Ground-state bootstrap of a triangle of quartic oscillators with a tail

On the whole of ℝ⁴, with ħ = 1, H = ½(p_x² + p_y² + p_z² + p_w²) + V and
  V = 0.5(x² + y² + z² + w²) + 0.1(x⁴ + y⁴ + z⁴ + w⁴) + 0.25(xy + xz + yz + zw).
Bound the ground energy E₀ on both sides.

Bounds, including derived ones, are rounded outwards (lower ones down, upper ones up). Widths, growth factors and percentages come from the printed numbers, and keep two significant digits.

Expanded, V = 0.1x⁴ + 0.1y⁴ + 0.1z⁴ + 0.1w⁴ + 0.5x² + 0.25xy + 0.25xz + 0.5y² + 0.25yz + 0.5z² + 0.25zw + 0.5w². The ground state is invariant under (x, y, z, w) → (−x, −y, −z, −w) and (x, y) → (y, x). The partial derivatives of V are
  V_x = 0.4x³ + x + 0.25y + 0.25z
  V_y = 0.4y³ + 0.25x + y + 0.25z
  V_z = 0.4z³ + 0.25x + 0.25y + z + 0.25w
  V_w = 0.4w³ + 0.25z + w
Stationarity, ⟨[H, O]⟩ = 0, gives
  O = xp_x: ⟨p_x²⟩ = 0.4⟨x⁴⟩ + ⟨x²⟩ + 0.25⟨xy⟩ + 0.25⟨xz⟩
  O = zp_z: ⟨p_z²⟩ = 0.4⟨z⁴⟩ + 0.25⟨xz⟩ + 0.25⟨yz⟩ + ⟨z²⟩ + 0.25⟨zw⟩
  O = wp_w: ⟨p_w²⟩ = 0.4⟨w⁴⟩ + 0.25⟨zw⟩ + ⟨w²⟩
  O = xp_z − zp_x: −0.4⟨x³z⟩ + 0.4⟨xz³⟩ + 0.25⟨x²⟩ + 0.25⟨xy⟩ + 0.25⟨xw⟩ − 0.25⟨yz⟩ − 0.25⟨z²⟩ = 0
  O = xp_w − wp_x: −0.4⟨x³w⟩ + 0.4⟨xw³⟩ + 0.25⟨xz⟩ − 0.25⟨yw⟩ − 0.25⟨zw⟩ = 0
  O = yp_z − zp_y: −0.4⟨y³z⟩ + 0.4⟨yz³⟩ + 0.25⟨xy⟩ − 0.25⟨xz⟩ + 0.25⟨y²⟩ + 0.25⟨yw⟩ − 0.25⟨z²⟩ = 0
So E₀ = ⟨ε⟩, with ε = 0.3x⁴ + 0.3y⁴ + 0.3z⁴ + 0.3w⁴ + x² + 0.5xy + 0.5xz + y² + 0.5yz + z² + 0.5zw + w².

Every state has ⟨O†O⟩ ≥ 0, and the ground state also has ⟨O†[H, O]⟩ ≥ 0, as O cannot lower its energy. For O = ∂_x + W, with a polynomial W, these are ⟨P⟩ ≥ 0 and ⟨N⟩ ≥ 0, where
  P = xV_x + W² − W_x, N = ½V_xx − 2WV_x + 0.5|∇W|², and likewise in the other variables.

From below:
  O = ∂_x + 1.1x + 0.1y + 0.1z: P₁ = 0.4x⁴ + 2.21x² + 0.47xy + 0.47xz + 0.01y² + 0.02yz + 0.01z² − 1.1
  O = ∂_y + 0.1x + 1.1y + 0.1z: P₂ = 0.4y⁴ + 0.01x² + 0.47xy + 0.02xz + 2.21y² + 0.47yz + 0.01z² − 1.1
  O = ∂_z + 0.1x + 0.1y + 1.1z + 0.1w: P₃ = 0.4z⁴ + 0.01x² + 0.02xy + 0.47xz + 0.02xw + 0.01y² + 0.47yz + 0.02yw + 2.21z² + 0.47zw + 0.01w² − 1.1
  O = ∂_w + 0.1z + 1.1w: P₄ = 0.4w⁴ + 0.01z² + 0.47zw + 2.21w² − 1.1
  ε − 0.5P₁ − 0.5P₂ − 0.5P₃ − 0.5P₄ = 0.1x⁴ + 0.1y⁴ + 0.1z⁴ + 0.1w⁴ − 0.115x² + 0.02xy + 0.02xz − 0.01xw − 0.115y² + 0.02yz − 0.01yw − 0.12z² + 0.03zw − 0.11w² + 2.2
This is 2.02 plus a sum of squares, whose exact Gram matrix has size 11.
Hence E₀ ≥ 2.02.

From above:
  O = ∂_x + 1.3x: N₅ = −1.04x⁴ − 2x² − 0.65xy − 0.65xz + 1.345
  O = ∂_y + 1.3y: N₆ = −1.04y⁴ − 0.65xy − 2y² − 0.65yz + 1.345
  O = ∂_z + 1.3z: N₇ = −1.04z⁴ − 0.65xz − 0.65yz − 2z² − 0.65zw + 1.345
  O = ∂_w + 1.3w: N₈ = −1.04w⁴ − 0.65zw − 2w² + 1.345
  −ε − 0.4N₅ − 0.4N₆ − 0.4N₇ − 0.4N₈ = 0.116x⁴ + 0.116y⁴ + 0.116z⁴ + 0.116w⁴ − 0.2x² + 0.02xy + 0.02xz − 0.2y² + 0.02yz − 0.2z² + 0.02zw − 0.2w² − 2.152
This is −2.54 plus a sum of squares, whose exact Gram matrix has size 9.
Hence E₀ ≤ 2.54.

Give weight 1 to x, y, z and w and weight 2 to each momentum. Both conditions, for all O up to a total weight, and stationarity, for products of two such O, form a semidefinite program in the moments. Its least and greatest ⟨H⟩ bound E₀, and its duals are checked exactly. The width between the bounds is relative to the zero-point energy, E₀ − min V ≈ 2.22.

constraints | free moments | lower | upper | width | seconds
⟨V⟩ with position moments only | 29 | −0.0001 | none | — | 0.03
weight 2, without ⟨O†[H, O]⟩ ≥ 0 | 26 | 2.06 | none | — | 0.04
weight 2 (19 operators) | 26 | 2.06 | 2.45 | 0.18 | 0.06
weight 3 (55 operators) | 88 | 2.21933 | 2.2271 | 0.0035 | 0.9
weight 4 (140 operators) | 228 | 2.21972008 | 2.219758 | 1.7×10⁻⁵ | 18

Trial states give E₀ ≤ 2.237 (Hartree product) and E₀ ≤ 2.21972093 (15 oscillator states a variable). The bootstrap's upper bound passes the first at weight 3.

With constraints left out at weight 3, each bound's distance from the opposite end of the best interval, [2.21972008, 2.21972093], grows by the factor in brackets:

restriction | lower | upper
no O above weight 2 mixes three variables | 2.21933 (×1.0) | 2.2271 (×1.0)
⟨O†[H, O]⟩ ≥ 0 only to weight 2, stationarity kept | 2.06 (×410) | 2.45 (×31)
⟨O†O⟩ only to weight 2 | 2.06 (×410) | 2.45 (×31)
no O of weight 3 acts on x or y | 2.144 (×190) | 2.34 (×16)
no O of weight 3 acts on w | 2.182 (×96) | 2.279 (×8.0)

The same constraints bound other means. The further columns are uncertified.

mean of | certified at weight 3 | a loose optimum at weight 2, without ⟨O†[H, O]⟩ ≥ 0 | Hartree product state
x² | [0.4161, 0.4203] | 0.47 | 0.41
z² | [0.4200, 0.4247] | 0.48 | 0.41
w² | [0.4133, 0.4172] | 0.47 | 0.41
xy | [−0.0331, −0.0302] | −0.044 | 0 within 10⁻⁴
zw | [−0.0378, −0.0349] | −0.052 | 0 within 10⁻⁴
yw | [0.0030, 0.0052] | 0.0071 | 0 within 10⁻⁴
x⁴ | [0.502, 0.520] | 0.22 | 0.49
p_x² | [0.6052, 0.6085] | 0.54 | 0.61

O = −0.42x − 0.42y + z − 0.68w + 0.01x³ + 0.01y³ has zero mean, ⟨O[H, O]⟩ ≤ 0.8976 and ⟨O²⟩ ≥ 0.8436, so E₁ − E₀ ≤ 1.065 (diagonalization gives 1.050). A Gaussian with variances 0.41, 0.41, 0.41 and 0.41 gives E₀ ≤ 2.2413, above the best upper bound by 0.97% of the zero-point energy. The harmonic approximation min V + ½Σω, with min V ≈ 0 and ω ≈ 0.79, 0.87, 1.04, 1.24, gives 1.97, which is provably too low.